Magnetization steps of spins 1/2 on a 14-site fragment of the square lattice

All 14 sites have spin s = 1/2. H = Σ J Sᵢ·Sⱼ over 17 bonds:
J = 1 on the path 4–5–…–8, 1–2, 1–5, 2–3, 2–6, 3–7, 4–9, 5–10, 7–11, 8–12, 9–10, 9–13, 11–12, 12–14
Bound the lowest energy E(S) of each total spin. With M the total Sᶻ, which M are provably the ground state's in H − hM?

Bounds on E(S) are rounded outwards (lower ones down, upper ones up), and the largest ε is rounded up. Gaps, steps and percentages come from the printed numbers.

The polarized state has E(7) = 17×0.25 = 4.25. A magnon Σ uᵢS⁻ᵢ lowers this by ε if εuᵢ = Σⱼ J sⱼ(uᵢ − uⱼ). Here Σⱼ J sⱼ is 1 on {1,3,4,8,10,11}, 1.5 on {2,6,9,12}, 2 on {5,7} and 0.5 on {13,14}, which leads to ε(ε − 1/2)(ε − 1)²(ε⁴ − (11/2)ε³ + (19/2)ε² − (21/4)ε + 3/8)(ε⁶ − 9ε⁵ + (125/4)ε⁴ − (211/4)ε³ + (89/2)ε² − (273/16)ε + 35/16) = 0. The largest ε is just under 2.9584. Magnons are bosons whose hard cores and SᶻSᶻ repulsion (J > 0) only raise the energy, so E(7 − k) ≥ 4.25 − 2.9584k, and ε is the saturation field.

For S = 3, split H − (285/163)M into solvable pieces, whose minima add up to a lower bound. S(A) sums the spins on the sites A, and a ⊗ b → c gives the sizes of two spins and of their sum. M′ is a piece's own M:
  (82/163) S₂·S(1,3) − (123/163)M′ is least at 1/2 ⊗ 1 → 1/2: (82/163)×(−1) − (123/163)×(1/2) = −287/326
  (1/163) S₅·S(1,4) − (3/326)M′ is least at 1/2 ⊗ 1 → 1/2: (1/163)×(−1) − (3/326)×(1/2) = −7/652; likewise S₅·S(1,10), S₇·S(3,8) and S₇·S(3,11)
  (4/163) S₅·S(1,6) − (6/163)M′ is least at 1/2 ⊗ 1 → 1/2: (4/163)×(−1) − (6/163)×(1/2) = −7/163; likewise S₇·S(3,6)
  (37/326) S₅·S(4,6) − (111/652)M′ is least at 1/2 ⊗ 1 → 1/2: (37/326)×(−1) − (111/652)×(1/2) = −259/1304; likewise S₅·S(6,10), S₇·S(6,8) and S₇·S(6,11)
  (36/163) S₅·S(1,4,10) − (72/163)M′ is least at 1/2 ⊗ 3/2 → 1: (36/163)×(−5/4) − (72/163)×1 = −117/163; likewise S₇·S(3,8,11)
  (40/163) S₅·S(1,4,6,10) is least at 1/2 ⊗ 2 → 3/2: (40/163)×(−3/2) = −60/163; likewise S₇·S(3,6,8,11)
  (1/163) S₆·S(2,5,7) is least at 1/2 ⊗ 3/2 → 1: (1/163)×(−5/4) = −5/652
  (135/326) S₉·S(4,13) − (405/652)M′ is least at 1/2 ⊗ 1 → 1/2: (135/326)×(−1) − (405/652)×(1/2) = −945/1304; likewise S₉·S(10,13), S₁₂·S(8,14) and S₁₂·S(11,14)
  (28/163) S₉·S(4,10,13) − (15/163)M′ is least at 1/2 ⊗ 3/2 → 1: (28/163)×(−5/4) − (15/163)×1 = −50/163; likewise S₁₂·S(8,11,14)
  (81/163) S(1,6)·S(2,5) − (81/163)M′ is least at 1 ⊗ 1 → 0: (81/163)×(−2) − (81/163)×0 = −162/163; likewise S(2,7)·S(3,6)
  (135/326) S(4,10)·S(5,9) − (135/326)M′ is least at 1 ⊗ 1 → 0: (135/326)×(−2) − (135/326)×0 = −135/163; likewise S(7,12)·S(8,11)
Bonds in several pieces get their full J: 82/163 + 81/163 = 1 on 1–2; 81/163 + 40/163 + 36/163 + 4/163 + 2×1/163 = 1 on 1–5; 2×81/163 + 1/163 = 1 on 2–6; 135/326 + 40/163 + 36/163 + 37/326 + 1/163 = 1 on 4–5; 2×135/326 + 28/163 = 1 on 4–9, 9–13; 81/163 + 40/163 + 2×37/326 + 4/163 + 1/163 = 1 on 5–6 (and bonds equivalent by symmetry). The pieces' fields total 123/163 + 81/163 + 72/163 + 6/163 + 2×3/326 = 285/163 on 1, 3; 123/163 + 2×81/163 = 285/163 on 2; 405/652 + 72/163 + 135/326 + 111/652 + 15/163 + 3/326 = 285/163 on 4, 8, 10, 11; 81/163 + 72/163 + 135/326 + 2×111/652 + 6/163 + 2×3/326 = 285/163 on 5, 7; 2×81/163 + 4×111/652 + 2×6/163 = 285/163 on 6; 2×405/652 + 135/326 + 15/163 = 285/163 on 9, 12; 2×405/652 + 15/163 = 435/326 on 13, 14. The field missing on single spins costs at most 2×(135/326)×(1/2) = 135/326. The sum is −287/326 − 4×7/652 − 2×7/163 − 4×259/1304 − 2×117/163 − 2×60/163 − 5/652 − 4×945/1304 − 2×50/163 − 2×162/163 − 2×135/163 − 135/326 = −7533/652, so at M = S, E(S) ≥ −7533/652 + (285/163)S.

A moment bound minimizes ⟨H⟩ requiring only ⟨O†O⟩ ≥ 0 for spin polynomials O of a given degree (at degree 3, scalars and vectors on connected sites), and that S² acts as S(S+1) in the moments used. From degree 2 it also uses two facts about a sector's lowest state: ⟨[H, Sᵢ·Sⱼ×Sₖ]⟩ = 0, and ⟨[O, [H, O]]⟩ ≥ 0 for O = Σ c Sᵢ·Sⱼ. At S = 3 the sizes are 37 (<0.1 s), 909 (2 s) and 1528 (4 s) moments. Certified bounds on E(S), with the pieces retuned for each S:
S | multiplets | magnons ≥ | pieces ≥ | degree 1 ≥ | degree 2 ≥ | degree 3 ≥ | trial ≤
6 | 13 | 1.291 | 1.250 | −7.404 | 1.291 | 1.291 | 1.292
5 | 77 | −1.667 | −1.750 | −9.563 | −1.299 | −1.265 | −1.255
4 | 273 | −4.626 | −4.336 | −11.344 | −3.404 | −3.324 | −3.281
3 | 637 | −7.584 | −6.309 | −12.751 | −5.201 | −5.105 | −5.063
2 | 1001 | −10.542 | −6.750 | −12.415 | −6.537 | −6.520 | −6.515
1 | 1001 | −13.501 | −6.750 | −12.018 | −6.422 | −6.385 | −6.365
0 | 429 | −16.459 | −6.750 | −11.348 | −6.235 | −6.190 | −6.176

Relative to the spectrum's width, about 4.25 + 6.515 = 10.765, the worst gaps to the trial energies are 95.5% for magnons (at S = 0), 12% for pieces (at S = 3), 81% for degree 1 (at S = 6), 1.3% for degree 2 (at S = 3) and 0.40% for degree 3 (at S = 4).

M = S is lowest wherever its trial energy − hS is below the lower bound − hS′ of every other spin S′. That proves these steps below saturation:
  M = 2 between h = 0 and −5.105 + 6.515 = 1.41
  M = 3 between h = −5.063 + 6.52 = 1.457 and −3.324 + 5.063 = 1.739
  M = 4 between h = −3.281 + 5.105 = 1.824 and −1.265 + 3.281 = 2.016
  M = 5 between h = −1.255 + 3.324 = 2.069 and 1.291 + 1.255 = 2.546
  M = 6 between h = 1.292 + 1.265 = 2.557 and 4.25 − 1.292 = 2.958
The widest of these, at 2/7 of the full M, spans 48% of the saturation field. With the upper and lower bounds swapped, the same test shows that S = 0 and 1 are never lowest at any h ≥ 0. The graph is bipartite, so Lieb–Mattis gives S = 2 at h = 0 without any numerics.